Bounds on the spin states of a ligand-bridged chain of three spin-1 ions

The cluster has eight orbitals and 10 electrons, with model parameters in eV:
- ions A, B and C: orbitals d₁ and d₂ at ε = −3.4; U = 5, J = 0.8
- ligands L and M: orbital p at ε = 0; no interaction
Each atom has Σ εᵢnᵢ + U Σ nᵢ↑nᵢ↓, plus Kanamori's (U − 5J/2)nᵢnⱼ − 2J Sᵢ·Sⱼ + J(c†ᵢ↑c†ᵢ↓cⱼ↓cⱼ↑ + h.c.) for each pair of its orbitals. The hopping −t Σσ (c†ᵢσ cⱼσ + h.c.) has t = 1.2 for A(d₁)–L(p), B(d₁)–L(p), B(d₁)–M(p) and C(d₁)–M(p).

E(S) is this finite model's lowest energy with total spin S, measured from −12.6 eV, the rounded minimum without hopping. Which spin is lowest, and how much of the Hilbert space does a proof need?

Bounds are rounded outwards (lower ones down, upper ones up, after a tiny safety margin that can shift even round values). Unless stated otherwise, differences and percentages come from the printed numbers.

Write n(s) for an atom with n electrons and spin s. The atomic multiplets used below are
- A, B and C: 1(1/2) at −3.4; 2(1) at −4.2; 2(0) at −2.6; 3(1/2) at 0.8
- L and M: 0 for any filling

Sort the states of spin S into classes by the multiplet on each atom, merging classes that differ by a symmetry of the bond pattern. If a state's parts have lengths xₖ, then ⟨H⟩ ≥ Σ fₖxₖ² − 2Σ τₖₗxₖxₗ, where fₖ is class k's atomic energy and τₖₗ, for l < k, is the norm of the hopping between two classes. So this comparison matrix's lowest eigenvalue bounds E(S) from below. H also conserves the parity of the electron count in each of {A(d₁), L(p), B(d₁), M(p), C(d₁)}, A(d₂), B(d₂) and C(d₂), so each parity sector can have its own matrix, and E(S) is at least the least of their bounds. Numerically a lowest state lies in (odd, odd, odd, odd) for S = 1 and 3. There the matrix has 37 classes for S = 1 and six classes for S = 3, of which the table lists the main ones.

class | A L B M C | f | τ to earlier rows, S = 1 | τ to earlier rows, S = 3 | x² at the bound, S = 1 | true weight
1 | 2(1) 2(0) 2(1) 2(0) 2(1) | 0 | – | – | 0.612 | 0.793
2 | 2(1) 2(0) 2(0) 2(0) 2(1) | 1.6 | – | no such state | 0.059 | <10⁻⁵
3 | 2(1) 2(0) 2(1) 2(0) 2(0) | 1.6 | – | no such state | 0.040 | 0.0002
4 | 2(1) 2(0) 2(0) 2(0) 2(0) | 3.2 | – | no such state | 0.004 | 0.00009
5 | 2(1) 2(0) 3(1/2) 1(1/2) 2(1) | 5 | 1.70 to 1, 1.70 to 2 | 1.70 to 1 | 0.109 | 0.085
6 | 3(1/2) 1(1/2) 2(1) 2(0) 2(1) | 5 | 1.70 to 1, 1.20 to 3 | 1.70 to 1 | 0.106 | 0.095
7 | 2(1) 2(0) 3(1/2) 2(0) 1(1/2) | 5.8 | 1.47 to 5 | no such state | 0.006 | 0.004
8 | 3(1/2) 2(0) 1(1/2) 2(0) 2(1) | 5.8 | 1.47 to 6 | no such state | 0.009 | 0.006
9 | 2(1) 1(1/2) 3(1/2) 2(0) 2(0) | 6.6 | 1.20 to 3, 1.20 to 4 | no such state | 0.004 | 0.00001
10 | 2(1) 2(0) 3(1/2) 1(1/2) 2(0) | 6.6 | 1.20 to 3, 1.20 to 4, 0.849 to 7 | no such state | 0.004 | 0.0004
11 | 3(1/2) 1(1/2) 2(0) 2(0) 2(1) | 6.6 | 1.70 to 2, 1.20 to 4, 0.849 to 8 | no such state | 0.010 | 0.0004
12 | 3(1/2) 0(0) 3(1/2) 2(0) 2(1) | 10 | 1.47 to 5, 1.47 to 6, 0.849 to 10, 0.849 to 11 | no such state | 0.010 | 0.006
13 | 3(1/2) 1(1/2) 2(1) 1(1/2) 3(1/2) | 10 | 1.70 to 6 | 1.70 to 6 | 0.005 | 0.003
14 | 3(1/2) 1(1/2) 3(1/2) 1(1/2) 2(1) | 10 | 1.20 to 5, 1.20 to 6, 1.20 to 9, 1.20 to 11 | 1.20 to 5, 1.20 to 6 | 0.010 | 0.005
the rest | … | … | … | … | 0.012 | 0.002

With their entries unrounded, the whole matrices' lowest eigenvalues are at least −1.423 and −1.025. Next, keep all states below a cut in f. Alone they give an upper bound. Keeping their coupling to the rest, whose own block is replaced by floors from its comparison matrix, gives a lower bound. For S = 1 the cuts keep 3, 9, 132, 447 and 1173 of 1512 states. The last row is a verified diagonalization, and the others took 25 s in all.

method | E(0) | E(1) | E(2) | E(3)
classes by charge alone | ≥ −2.257 | ≥ −2.257 | ≥ −2.023 | ≥ −1.041
classes by multiplet | ≥ −1.681 | ≥ −1.739 | ≥ −1.659 | ≥ −1.041
classes by multiplet and parity | ≥ −1.404 | ≥ −1.423 | ≥ −1.396 | ≥ −1.025
cut at 1 eV | [−1.404, 0.001] | [−1.423, 0.001] | [−1.396, 0.001] | [−1.025, 0.001]
cut at 3 eV | [−1.404, 0.001] | [−1.423, 0.001] | [−1.396, 0.001] | [−1.025, 0.001]
cut at 6 eV | [−1.328, −0.997] | [−1.374, −1.005] | [−1.205, −0.989] | [−1.025, −0.965]
cut at 10 eV | [−1.175, −0.998] | [−1.203, −1.006] | [−1.132, −0.990] | [−1.025, −0.965]
cut at 16 eV | [−1.120, −1.119] | [−1.142, −1.141] | [−1.099, −1.098] | [−1.025, −1.024]
all states | [−1.1194, −1.1193] | [−1.1420, −1.1419] | [−1.0989, −1.0988] | [−1.0243, −1.0242]

For S = 1 the multiplet bound in the sector shown misses the last row's upper end by 0.2811 eV, or 25% of |E(1)|, which measures the gain from hopping. Making the true state's couplings between classes all negative accounts for <0.1% of the unrounded slack; that part is interference around loops of classes. The ground state is a triplet, and the singlet is 22.5 to 22.7 meV higher. Given its upper bound, the rows down to the cut at 16 eV already exclude the other spins shown.

With every hopping scaled, the bound by multiplet and parity and a numerical eigenvector give these brackets.

factor | E(0) | E(1) | E(2) | E(3) | width/|E(1)|
0.25 | [−0.0733, −0.0718] | [−0.0733, −0.0719] | [−0.0733, −0.0717] | [−0.07137, −0.07136] | 1.9%
0.5 | [−0.309, −0.285] | [−0.309, −0.287] | [−0.308, −0.283] | [−0.27839, −0.27838] | 7.7%
1.5 | [−3.352, −2.459] | [−3.472, −2.537] | [−3.274, −2.413] | [−2.07684, −2.07683] | 37%
2 | [−5.873, −4.247] | [−6.125, −4.389] | [−5.622, −4.227] | [−3.31632, −3.31631] | 40%